Grand potential of free fermions on a three-dimensional net with coordination 6 at T = 1

The infinite net has sites A, B and C in each cell (r₁,r₂,r₃). The bonds are A–B, A–B(−1,0,0), A–B(−1,1,0), A–C, A–C(0,0,−1), A–C(−1,0,−1), B–C, B–C(0,−1,0), B–C(1,−1,0) and their translates, where a bare letter means cell 0. Spinless fermions hop with the one-particle matrix h, whose elements are −1 on every bond, at zero chemical potential. With Boltzmann's constant 1, bound W = −T ln 2 − Ω, where Ω is the grand potential per site.

Bounds are rounded outwards (lower ones down, upper ones up), and the gaps between them come from the printed numbers.

Over h's eigenvalues ε, Ω = ⟨ε⟩/2 − T⟨ln 2cosh(ε/2T)⟩. So W is the mean of g(x) = ln cosh((1/2)√x) over the spectrum of x = h². As a sum of T ln(1 + x/ν²) over Matsubara frequencies ν, g has derivatives of alternating sign. The largest absolute row sum of h is 6, so x ≤ 36.

Summing the squares in a row of hᵏ gives the diagonal of h²ᵏ.
At A and C, h²: 6×1² = 6; h⁴: 6² + 6×2² + 18×1² = 78; h⁶: 2×14² + 3×13² + 11² + 2×5² + 8×4² + 8×3² + 25×2² + 22×1² = 1392.
At B, h²: 6×1² = 6; h⁴: 6² + 8×2² + 14×1² = 82; h⁶: 4×14² + 2×13² + 4×5² + 5×4² + 8×3² + 22×2² + 26×1² = 1488.

For k = 0, 1, …, the moments mₖ = ⟨xᵏ⟩ begin 1, 6, 238/3, 1424, 91982/3, 743496, 58655224/3, 1632677540/3. The means of (36 − x)xᵏ begin 30, 410/3, 1432, 61810/3, 360288, 21642344/3.

A Gauss, Radau or Lobatto rule replaces the spectrum by a few weighted nodes with the same moments up to order K, fixing none, one or both ends of x's range as nodes. The others are the roots of a polynomial that is orthogonal under the weight which vanishes at those ends. The rule integrates a Hermite interpolant of g, whose remainder has one sign, so rules with a node at 0 give lower bounds and the others upper bounds.
K = 1: Lobatto gives (5/6) g(0) + (1/6) g(36), so W ≥ 0.384.
   Gauss gives g(6), so W ≤ 0.615.
K = 2: Radau gives (65/119) g(0) + (54/119) g(119/9), so W ≥ 0.522.
   Radau gives (270/283) g(41/9) + (13/283) g(36) ≈ 0.464 + 0.106, so W ≤ 0.570.
K = 3: Lobatto gives 0.4710 g(0) + 0.511056 g(2148/205) + 0.01792 g(36) ≈ 0 + 0.49259 + 0.04138, so W ≥ 0.533.
   Gauss, from the roots of 195x² − 4266x + 10126, gives 0.8001 g(2.709) + 0.1999 g(19.17) ≈ 0.245 + 0.302, so W ≤ 0.547.
K = 4: Radau, from the roots of 5063x² − 159735x + 910433, gives 0.38848 g(0) + 0.52522 g(7.4668) + 0.086298 g(24.083) ≈ 0 + 0.3866 + 0.1526, so W ≥ 0.5392.
   Radau, from the roots of 54635x² − 950385x + 1721621, gives 0.7174 g(2.054) + 0.273393 g(15.3411) + 0.009231 g(36) ≈ 0.17030 + 0.35130 + 0.02132, so W ≤ 0.5430.
K = 5: Lobatto, from the roots of x² − 25.7923x + 119.497, gives 0.3468 g(0) + 0.51013 g(6.0541) + 0.13765 g(19.738) + 0.005407 g(36) ≈ 0 + 0.31579 + 0.21197 + 0.01249, so W ≥ 0.5402.
   Gauss, from the roots of 1061063x³ − 42904110x² + 397059683x − 489585750, gives 0.6197 g(1.453) + 0.33660 g(11.596) + 0.04368 g(27.39) ≈ 0.1063 + 0.3508 + 0.0843, so W ≤ 0.5414.

Gaps are relative to the last row's midpoint, W ≈ 0.541, and some odd K are skipped.
K | W ≥ | W ≤ | gap/W
6 | 0.54067 | 0.54104 | 0.068%
7 | 0.54077 | 0.54089 | 0.022%
8 | 0.540811 | 0.540849 | 0.0070%
10 | 0.5408258 | 0.5408300 | 0.00078%
12 | 0.54082757 | 0.54082805 | 8.9×10⁻⁵%
These rules and 14 exact moments took 0.3 s. The high-temperature series begins 3/4 − 119/288 + 89/180 − 781847/967680 ≈ 0.02329, with growing terms from the second on. Over a range of T, K = 8 gives:
T | W ≥ | W ≤
4 | 0.181482 | 0.181483
2 | 0.334507 | 0.334508
1 | 0.540811 | 0.540849
1/2 | 0.7318 | 0.7342
1/4 | 0.854 | 0.872

The derivatives of ½√x tanh(√x/2T) and of √x alternate too. At K = 12, the first gives the energy −0.8471853 ≤ ⟨H − μN⟩ ≤ −0.8471793 per site, hence for the entropy s = (⟨H − μN⟩ − Ω)/T, 0.3867894 ≤ s ≤ 0.3867960. The second gives −1.030 ≤ Ω ≤ −0.998 at T = 0.